Making a bootstrap see the offset charge of a loop of three Josephson junctions

Superconducting islands 1 and 2 and the ground, 0, are joined by the junctions 1–0 (two pairs at a time), 1–2 (area 2, flux phase π) and 2–0. A junction of the default area, 1, has capacitance C and Josephson energy 1, in units of e²/2C. A further capacitance 0.5C joins 1–2. H = 4(n − g)ᵀc⁻¹(n − g) + V, where c is the capacitance matrix in units of C, nⱼ = −i ∂/∂φⱼ counts Cooper pairs, with no cut-off, the offset charges are g = (0.4, 0.75), and
  V = −cos φ₂ − cos 2φ₁ + 2 cos(φ₁ − φ₂).
Bound the ground energy E₀.

Bounds, including those on ε and the shift, are rounded outwards (lower ones down, upper ones up). Gaps and percentages come from the printed numbers.

Here c = [3.5, −2.5; −2.5, 3.5], so the charging energy at g = 0 is (7n₁² + 10n₁n₂ + 7n₂²)/3. With the offsets it is (2800n₁² + 4000n₁n₂ + 2800n₂² − 5240n₁ − 5800n₂ + 3223)/1200. With uⱼ = exp(iφⱼ), n − g has the same commutators as n, so squares alone can't prove more than the ground energy at g = 0. But charges are integers, which makes each of these products P nonnegative:
  n₁(n₁ − 1), n₂(n₂ − 1), (n₁ + n₂ − 1)(n₁ + n₂ − 2), (n₁ − n₂)(n₁ − n₂ + 1)

The bound that ignores the offset is min ε, where ε is the local energy of any exp F at g = 0. Take
  F = 0.3 cos φ₂ + 0.1 cos 2φ₁ − 0.7 cos(φ₁ − φ₂)
  ∂₁F = −0.2 sin 2φ₁ + 0.7 sin(φ₁ − φ₂)
  ∂₂F = −0.3 sin φ₂ − 0.7 sin(φ₁ − φ₂)
  ε = (−287 + 84 cos φ₁ − 180 cos φ₂ − 40 cos 2φ₁ + 56 cos(φ₁ + φ₂) + 640 cos(φ₁ − φ₂) + 63 cos 2φ₂ + 60 cos(2φ₁ + φ₂) − 60 cos(2φ₁ − φ₂) − 84 cos(φ₁ − 2φ₂) + 28 cos 4φ₁ − 56 cos(3φ₁ − φ₂) + 196 cos(2φ₁ − 2φ₂))/600
A sum of squares proves ε ≥ −1.71, so E₀ ≥ −1.71. With more harmonics,
  F = −0.17 cos φ₁ + 0.29 cos φ₂ + 0.07 cos 2φ₁ − 0.88 cos(φ₁ − φ₂) − 0.04 cos(2φ₁ − 2φ₂)
  ε = (−40514 − 10260 cos φ₁ − 25384 cos φ₂ − 18777 cos 2φ₁ − 2 cos(φ₁ + φ₂) + 48898 cos(φ₁ − φ₂) + 6335 cos 2φ₂ − 3332 cos 3φ₁ + 4060 cos(2φ₁ + φ₂) + 2852 cos(2φ₁ − φ₂) − 10752 cos(φ₁ − 2φ₂) + 1372 cos 4φ₁ − 4928 cos(3φ₁ − φ₂) + 18176 cos(2φ₁ − 2φ₂) + 544 cos(3φ₁ − 2φ₂) − 928 cos(2φ₁ − 3φ₂) − 448 cos(4φ₁ − 2φ₂) + 5632 cos(3φ₁ − 3φ₂) + 256 cos(4φ₁ − 4φ₂))/60000
Now ε ≥ −1.47, so E₀ ≥ −1.47. On the charge states (−1, 2), (0, 1), (0, 2), (1, 0), (1, 1),
  H = [2863/1200, 1, 0, 0, 0; 1, 223/1200, −0.5, 1, 0; 0, −0.5, 2.3525, 0, 1; 0, 1, 0, 0.6525, −0.5; 0, 0, 1, −0.5, 1783/1200],
and the vector (−0.3, 1, 0.22, −0.71, −0.24) gives E₀ ≤ −0.93.

Level L imposes ⟨O†O⟩ ≥ 0 on products of up to L of V's exponentials, or up to L − 1 and one charge, and ⟨O†PO⟩ ≥ 0 on products of up to L − 1. The duals are checked exactly. The gap is the distance to the best upper bound, relative to the shift E₀(g) − E₀(0) ≈ 0.0365.

L | free moments | lower bound without P | with P | gap | seconds
1 | 23 | −1.711 | −1.711 | 14 | 0.02
2 | 138 | −1.25810 | −1.22761 | 0.59 | 0.6

A trial state with all |nⱼ| ≤ 15 gives E₀ ≤ −1.206. At g = 0, the last bound without P and a similar trial state put E₀(0) in [−1.25810, −1.24344], so the shift lies in [0.0158, 0.0521]. At level 2 the heaviest term with P is about 0.39 O†PO, with P = n₁(n₁ − 1) and O ≈ 1 − 0.1u₂⁻¹ + 0.2u₁u₂⁻¹ + 0.3u₁⁻¹u₂, rounded to tenths and without any smaller terms.

kept at level 2 (selected cases) | lower bound | part of the full gain
no P | −1.25810 | 0%
only ⟨P⟩ ≥ 0 | −1.25810 | 0%
only single islands' P | −1.24869 | 30.9%
only P = n₁(n₁ − 1) | −1.24869 | 30.9%
only P = n₂(n₂ − 1) | −1.25680 | 4.3%
only P = (n₁ + n₂ − 1)(n₁ + n₂ − 2) | −1.23389 | 79.4%
everything | −1.22761 | 100%

The last optimum without P has ⟨n⟩ = g, and its least ⟨P⟩ is ⟨(n₁ + n₂ − 1)(n₁ + n₂ − 2)⟩ = 0.011, so ⟨P⟩ ≥ 0 by itself doesn't exclude it.

As the first offset varies, with the products P shifted to follow it:

g₁ | E₀, from level 2 and a trial state
0 | [−1.194, −1.172]
0.2 | [−1.256, −1.235]
0.6 | [−1.146, −1.114]
0.8 | [−1.123, −1.084]